Planar squeezing of a spin 7: bounds from sums of squares

How closely can a spin have both S_x = 6 and S_y = 0? The mean of (S_x − 6)² + 4 S_y² is that of H + 36. On the 15 states of S = 7, with [S_x, S_y] = iS_z,
H = S_x² + 4 S_y² − 12 S_x.
Bound the lowest eigenvalue E.

Bounds are rounded outwards (lower ones down, upper ones up). Gaps and percentages come from the printed numbers, unless stated otherwise.

A coherent state along the unit vector n has ⟨S_x²⟩ = 45.5 n_x² + 3.5, so ⟨H⟩ = 45.5 n_x² + 182 n_y² − 84 n_x + 17.5. At n = (√0.8556, 0, 0.38), E ≤ −21.26. At the unrounded minimum the curvatures of ⟨H⟩/S are 1.923 and 52.00, so harmonic fluctuations would lower its −21.269 by (√52.00 − √1.923)²/4, to −29.750 (uncertified). With m the projection on the unrounded best n, the states m = 6 and 5 lie 27.0 and 51.5 above m = 7, and |⟨7|H|5⟩| ≈ 18.4. Mixing m ≥ 5 gives E ≤ −27.163, m ≥ 3 gives E ≤ −29.058 and m ≥ −1 gives E ≤ −30.655.

Berezin–Lieb. H is an integral over coherent-state projectors, which resolve the identity, of a function found by S_x → 8 n_x and S_x² → 8·8.5 n_x² − 4. So E is at least that function's minimum on the sphere. The function is 68 n_x² + 272 n_y² − 96 n_x − 20. Completing squares, E ≥ −20 − 48²/68 ≥ −53.89.

Real squares. No multiple of the Casimir S_x² + S_y² + S_z² = 56 is needed. Completing each square, E ≥ 0 − 6² ≥ −36.00. Equality would need the sharp values S_x = 6 and S_y = 0, against ΔS_y ΔS_z ≥ |⟨S_x⟩|/2 = 3.

Complex squares are positive too, and bring in the commutators:
A = 1.04 S_x − 5.8, A†A = 1.0816 S_x² − 12.064 S_x + 33.64,
B = 0.04 S_z − 0.4 iS_y, B†B = 0.16 S_y² + 0.0016 S_z² − 0.016 S_x.
With 0.04 times the Casimir,
H + 2.24 = 1.04 S_x² + 4.04 S_y² + 0.04 S_z² − 12 S_x = A†A/1.04 + B†B/0.04 + r S_y² − 5.8²/1.04,
where r = 4.04 − 0.4²/0.04 ≈ 0.040 > 0. So E ≥ −2.24 − 5.8²/1.04 ≥ −34.59.

Diagonalization gives E ≤ −31.03151, which is about 9.76 below the best coherent state's −21.269. Gaps are shares of that 9.76. The ground state's unrounded moments give ⟨A†A/1.04⟩ ≈ 2.4, ⟨B†B/0.04⟩ ≈ 1.1 and ⟨r S_y²⟩ ≈ 0.030. The harmonic estimate is too high by 13%. The best sums of squares of polynomials of degree d in the spin give these bounds, beside the (uncertified) moments of their dual solutions. Each row has its own certificate, which isn't printed, so d = 1 can beat the rounded squares above.
d | operators | E ≥ | gap | ⟨S_x²⟩ | ⟨S_y²⟩ | ⟨S_z²⟩ | ⟨S_x⟩ | time
1 | 4 | −34.56184 | 36% | 30.41 | 0.30 | 25.29 | 5.51 | 50 ms
2 | 9 | −31.04300 | 0.12% | 40.94 | 0.75 | 14.31 | 6.25 | 70 ms
3 | 16 | −31.03153 | 0.00020% | 41.01 | 0.76 | 14.23 | 6.26 | 0.2 s
exact | – | −31.03152 | – | 41.01 | 0.76 | 14.23 | 6.26 | –

For other spins, with the linear terms multiplied by S/7, the energy, that scale and each method's gap are below. The row S = 7 uses the figures above, and the others unrounded ones.
S | E ≤ | scale | Berezin–Lieb | real squares | d = 1 | d = 2
7/2 | −6.01 | 4.27 | 312% | 70% | 48% | 0.13%
7 | −31.03 | 9.76 | 234% | 51% | 36% | 0.12%
14 | −135.18 | 20.8 | 200% | 42% | 33% | 0.24%
28 | −557.80 | 41.3 | 196% | 44% | 38% | 0.75%